Grand potential of free fermions on a three-dimensional net with coordination 4, 5 and 6 at T = 1/2

The infinite net has sites A, B, C and D in each cell (r₁,r₂,r₃). The bonds are A–A(0,0,1), A–B, A–B(1,0,0), A–C, A–D(0,−1,0), B–C, B–D, B–D(0,−1,0), C–D, C–D(1,0,0) and their translates, where a bare letter means cell 0. Spinless fermions hop with the one-particle matrix h, whose elements are −1 on every bond, at zero chemical potential. With Boltzmann's constant 1, bound W = −T ln 2 − Ω, where Ω is the grand potential per site.

Bounds are rounded outwards (lower ones down, upper ones up), and the gaps between them come from the printed numbers. The factor by which the site weights grow is rounded up to a multiple of 1/2.

Over h's eigenvalues ε, Ω = ⟨ε⟩/2 − T⟨ln 2cosh(ε/2T)⟩. So W is the mean of g(x) = (1/2) ln cosh(√x) over the spectrum of x = h². As a sum of T ln(1 + x/ν²) over Matsubara frequencies ν, g has derivatives of alternating sign. The absolute entries of h map the site weights (6, 5, 4, 5) to (31, 26, 21, 24), at most 11/2 times as much, so x ≤ 121/4.

Summing the squares in a row of hᵏ gives the diagonal of h²ᵏ.
At A, h²: 6×1² = 6; h⁴: 6² + 3×2² + 19×1² = 67; h⁶: 12² + 5×11² + 4² + 4×3² + 22×2² + 32×1² = 921; h⁸: 67² + 32² + 2×30² + 3×21² + 20² + 19² + 18² + 7×17² + 6×16² + 13² + 2×8² + 3×7² + 2×6² + 4×5² + 23×4² + 16×3² + 25×2² + 44×1² = 14552.
At B, h²: 5×1² = 5; h⁴: 5² + 3×2² + 15×1² = 52; h⁶: 3×11² + 10² + 9² + 6² + 4×3² + 18×2² + 25×1² = 713; h⁸: 52² + 32² + 31² + 28² + 23² + 21² + 4×19² + 7×17² + 2×16² + 13² + 2×7² + 5×6² + 6×5² + 13×4² + 3×3² + 29×2² + 53×1² = 11423.
At C, h²: 4×1² = 4; h⁴: 4² + 3×2² + 11×1² = 39; h⁶: 12² + 3×9² + 4² + 4×3² + 12×2² + 26×1² = 513; h⁸: 39² + 31² + 28² + 27² + 2×20² + 3×17² + 4×16² + 2×15² + 11² + 5×7² + 2×6² + 2×5² + 12×4² + 10×3² + 14×2² + 56×1² = 8018.
At D, h²: 5×1² = 5; h⁴: 5² + 3×2² + 13×1² = 50; h⁶: 2×11² + 10² + 2×9² + 4² + 8×3² + 12×2² + 23×1² = 663; h⁸: 50² + 2×30² + 27² + 23² + 2×21² + 20² + 19² + 18² + 5×17² + 2×16² + 11² + 2×7² + 5×6² + 4×5² + 12×4² + 13×3² + 28×2² + 37×1² = 10439.

For k = 0, 1, …, the moments mₖ = ⟨xᵏ⟩ begin 1, 5, 52, 1405/2, 11108, 195315, 7395221/2, 73793683. The means of (121/4 − x)xᵏ begin 101/4, 397/4, 1741/2, 81141/8, 140702, 8842673/4.

A Gauss, Radau or Lobatto rule replaces the spectrum by a few weighted nodes with the same moments up to order K, fixing none, one or both ends of x's range as nodes. The others are the roots of a polynomial that is orthogonal under the weight which vanishes at those ends. The rule integrates a Hermite interpolant of g, whose remainder has one sign, so rules with a node at 0 give lower bounds and the others upper bounds.
K = 1: Lobatto gives (101/121) g(0) + (20/121) g(121/4), so W ≥ 0.397.
   Gauss gives g(5), so W ≤ 0.778.
K = 2: Radau gives (27/52) g(0) + (25/52) g(52/5), so W ≥ 0.608.
   Radau gives 0.9594 g(397/101) + 0.04063 g(121/4) ≈ 0.628 + 0.098, so W ≤ 0.726.
K = 3: Lobatto gives 0.46063 g(0) + 0.52683 g(3482/397) + 0.012537 g(121/4) ≈ 0 + 0.598 + 0.030, so W ≥ 0.628.
   Gauss, from the roots of 18x² − 295x + 539, gives 0.7619 g(2.095) + 0.2381 g(14.29) ≈ 0.308 + 0.368, so W ≤ 0.676.
K = 4: Radau, from the roots of 3234x² − 76040x + 336439, gives 0.3698 g(0) + 0.52115 g(5.9100) + 0.10907 g(17.603) ≈ 0 + 0.4549 + 0.1910, so W ≥ 0.645.
   Radau, from the roots of 388146x² − 5430533x + 7964329, gives 0.69558 g(1.6646) + 0.29942 g(12.326) + 0.0050046 g(121/4) ≈ 0.23304 + 0.42197 + 0.01203, so W ≤ 0.668.
K = 5: Lobatto, from the roots of x² − 20.634x + 78.784, gives 0.34066 g(0) + 0.50396 g(5.058) + 0.15328 g(15.58) + 0.0020970 g(121/4) ≈ 0 + 0.3948 + 0.2494 + 0.0050, so W ≥ 0.6492.
   Gauss, from the roots of 248814x³ − 7409490x² + 51438244x − 46689575, gives 0.57655 g(1.0653) + 0.366384 g(8.8818) + 0.0570619 g(19.83) ≈ 0.1322 + 0.4194 + 0.1073, so W ≤ 0.6589.

Gaps are relative to the last row's midpoint, W ≈ 0.655, and some odd K are skipped.
K | W ≥ | W ≤ | gap/W
6 | 0.6527 | 0.6574 | 0.72%
7 | 0.6535 | 0.6559 | 0.37%
8 | 0.6544 | 0.6555 | 0.17%
10 | 0.65476 | 0.65504 | 0.043%
12 | 0.654850 | 0.654918 | 0.010%
14 | 0.654873 | 0.654891 | 0.0027%
These rules and 14 exact moments took 0.5 s. The high-temperature series begins 5/4 − 13/6 + 281/36 − 47209/1260 ≈ −30.58, with growing terms. Over a range of T, K = 8 gives:
T | W ≥ | W ≤
2 | 0.284567 | 0.284568
1 | 0.471714 | 0.471725
1/2 | 0.6544 | 0.6555
1/4 | 0.778 | 0.789
1/8 | 0.844 | 0.871

Now reverse the hopping's sign on the A–B(1,0,0) bonds.
At A, h²: 6×1² = 6; h⁴: 6² + 2×2² + 19×1² = 63; h⁶: 4×11² + 10² + 9² + 4² + 3² + 14×2² + 35×1² = 781.
At B, h²: 5×1² = 5; h⁴: 5² + 2×2² + 15×1² = 48; h⁶: 11² + 10² + 3×9² + 6² + 10×2² + 29×1² = 569.
At C, h²: 4×1² = 4; h⁴: 4² + 2×2² + 11×1² = 35; h⁶: 10² + 2×9² + 7² + 4² + 3² + 6×2² + 29×1² = 389.
At D, h²: 5×1² = 5; h⁴: 5² + 2×2² + 13×1² = 46; h⁶: 11² + 10² + 2×9² + 7² + 4² + 4×3² + 2×2² + 27×1² = 519.
The moments become 1, 5, 48, 1129/2, 7444, 106115, …, first differing at m₂. With the same K for both models, it takes K = 5 to prove that this lowers Ω, by W ≥ 0.6598 against the old bound, W ≤ 0.6589.